Error bounds on the electric field gradient at S8 in 4-thiouracil

4-Thiouracil, C₄H₄N₂OS, is the planar ring NH–C(O)–NH–C(S)–CH–CH, numbered 1 to 6 in that order, with O7 on C2 and S8 on C4. The ring atoms lie on a circle in the yz plane, with z pointing from its centre to N1 and numbers increasing from +z towards +y, and outside bonds are radial. It has N1–C2 = 1.39, C2–N3 = 1.39, N3–C4 = 1.38, C4–C5 = 1.45, C5–C6 = 1.36, C6–N1 = 1.37, C2–O7 = 1.22, C4–S8 = 1.66, N–H = 1.01 and C–H = 1.09 Å. Ĥ is the Coulomb Hamiltonian of 10 π electrons (56 more are frozen) in 8 orbitals: π₁² π₂² π₃² π₄² π₅² of Hartree–Fock (RHF) in cc-pVDZ, and the 3 virtual π combinations closest to the STO-3G space. Its rounded integrals define a finite-basis problem, not the continuum one. Energies are in mEh, with totals counted from E(RHF) = −735.142 Eh. The Fock levels are π₁ −666 (28% on C2), π₂ −538 (37% each on N1 and N3), π₃ −516 (40% on O7), π₄ −391, π₅ −322 (58% on S8), π₆ 137 (35% on C4), π₇ 228 (44% on C2) and π₈ 359 (23% on C5). Percentages are uncertified weights of orbitals on atoms and, below, of vectors in excitations i → a of the RHF determinant (only the largest are listed).

ψ is the lowest of 1176 ¹A′ states (in Cs), and A is the electric field gradient at S8, Σq(3x² − r²)/r⁵ over all other charges q, about that nucleus (in a.u.). Operators are projected on these states. Enclose ⟨A⟩ in ψ from the means E, a and standard deviations σ, Δ of Ĥ, A in trial states φ: the normalized Møller–Plesset wavefunctions through a given order. A sharp floor under the second level may be used. Bounds are rounded outwards. Widths are taken from the printed bounds; other table entries, intermediate steps and diagnostics use unrounded values.

As an exception, ratios quoted in the text come from the printed numbers. Bounds on sin θ and the margin after ± are rounded up, and the worst-case cos θ down.

The one-electron matrix of A has the rounded eigenvalues −4.185, 0.001, 0.002 (×3), 0.006, 0.007, 0.015, and the nuclei and frozen electrons add 5.572. Filling the unrounded ones from either end with 5 pairs gives A₋ = −2.79 ≤ A ≤ A₊ = 5.64. Shell by shell, RHF gives 5.572 (nuclei and frozen electrons) − 2×0.011 (π₁) − 2×0.094 (π₂) − 2×0.132 (π₃) − 2×0.355 (π₄) − 2×2.015 (π₅) ≈ 0.36. The determinant's Δ² = 2×1.57² (π₅ → π₆) + 2×0.665² (π₄ → π₆) + 2×0.651² (π₅ → π₈) + 2×0.519² (π₅ → π₇) + 2×0.410² (π₃ → π₆) + 2×0.349² (π₂ → π₆) + … ≈ 2.87², and its σ² = 231² is 8.2% π₃ π₄ → π₇ π₈, 7.9% π₃² → π₇² and 6.2% π₅² → π₆². The second ¹A′ level (79% π₅ → π₆), rounded down, is β = 190. A verified Cholesky factorization of Ĥ − β plus a rank-one term proves that only ψ lies below it (this step needs the whole matrix, and is not timed below).

Write ψ = φ cos θ + χ sin θ, with χ ⊥ φ. Any admixture of levels above β adds to the spread of φ's energy, so (Temple, Eckart) tan θ ≤ σ/(β − E), which for order 1 is 88.73/(190 + 49.2): at worst, sin θ = 0.3478 and cos θ = 0.9375. If B ⪰ 0 has mean b in φ, Cauchy–Schwarz gives ⟨B⟩ ≥ ⟨ψ|B|φ⟩²/b ≥ (b cos θ − Δ sin θ)²/b for a positive bracket (Weinhold). Here a = 0.363 and Δ = 2.653. For B = A + 2.79 the bracket is 3.153×0.9375 − 2.653×0.3478 = 2.033, so ⟨A⟩ ≥ −2.79 + 2.033²/3.153 ≈ −1.48. For B = 5.64 − A the bracket is 5.277×0.9375 − 2.653×0.3478 = 4.024, so ⟨A⟩ ≤ 5.64 − 4.024²/5.277 ≈ 2.58. Without Δ, the bound a ± (A₊ − A₋) sin θ = 0.363 ± 2.94 is 1.4 times as wide.

The same steps for each trial state, with the milliseconds taken to find it, give:
φ | dimension | ms | E | σ | a | Δ | sin θ ≤ | lower | upper
RHF | 1 | <0.1 | 0.0 | 231 | 0.359 | 2.87 | 0.773 | A₋ | 5.40
order 1 | 136 | 0.8 | −49.2 | 88.7 | 0.363 | 2.65 | 0.348 | −1.48 | 2.58
order 2 | 901 | 1 | −57.1 | 42.6 | 0.464 | 2.59 | 0.171 | −0.44 | 1.45
order 3 | 1176 | 2 | −58.9 | 22.0 | 0.533 | 2.57 | 0.0880 | 0.07 | 1.02
order 4 | 1176 | 2 | −59.4 | 11.6 | 0.572 | 2.55 | 0.0465 | 0.33 | 0.82
order 6 | 1176 | 3 | −59.6 | 3.17 | 0.601 | 2.54 | 0.0128 | 0.53 | 0.67
order 8 | 1176 | 4 | −59.6 | 0.810 | 0.608 | 2.54 | 0.00325 | 0.591 | 0.625

The RHF value, 0.3588, is first excluded by order 6, and order 8 proves that correlation in this space raises ⟨A⟩ by 0.232 to 0.267 a.u. ⟨A⟩ is positive, as order 3 is the first to prove. The width at order 8 is 14% of 0.250, the distance from RHF's 0.359 to the uncertified true 0.609.

Diagonalization (uncertified) gives E₀ = −59.57 and ⟨A⟩ = 0.6089, and locates the slack. For some of the trial states, the table compares the bound on sin θ that an exact E₀ would allow with the true value, and then shows what the error χ is made of and how much it changes ⟨A⟩:
φ | E − E₀ | Eckart's √((E − E₀)/(β − E₀)) | true sin θ | χ | cosine of χ and (A − a)φ | linear term, sin 2θ ⟨χ, Aφ⟩ | ⟨A⟩ − a
order 1 | 10 | 0.21 | 0.13 | 57% doubles | 0.37 | 0.25 | 0.25
order 2 | 2.5 | 0.100 | 0.067 | 42% doubles | 0.43 | 0.15 | 0.14
order 3 | 0.62 | 0.050 | 0.034 | 37% singles | 0.44 | 0.077 | 0.076
order 4 | 0.16 | 0.026 | 0.017 | 34% doubles | 0.43 | 0.038 | 0.037
order 6 | 0.011 | 0.0066 | 0.0041 | 36% doubles | 0.37 | 0.0076 | 0.0076

At order 2, the bound on sin θ is 2.6 times the truth: it allows for an error only 250 above E₀, while the root-mean-square excitation is 637.

With order 8's sin θ ≤ 0.00325, the same quantity at some other places is bounded too:
place | range | RHF | a | Δ | lower | upper
N1 | [−2.29, 2.52] | −0.982 | −0.982 | 1.42 | −0.992 | −0.973
N3 | [−2.32, 2.53] | −0.897 | −0.876 | 1.45 | −0.886 | −0.866
O7 | [−2.37, 5.48] | 0.574 | 0.757 | 2.35 | 0.741 | 0.773

This proves the order N1 < N3 < S8 < O7.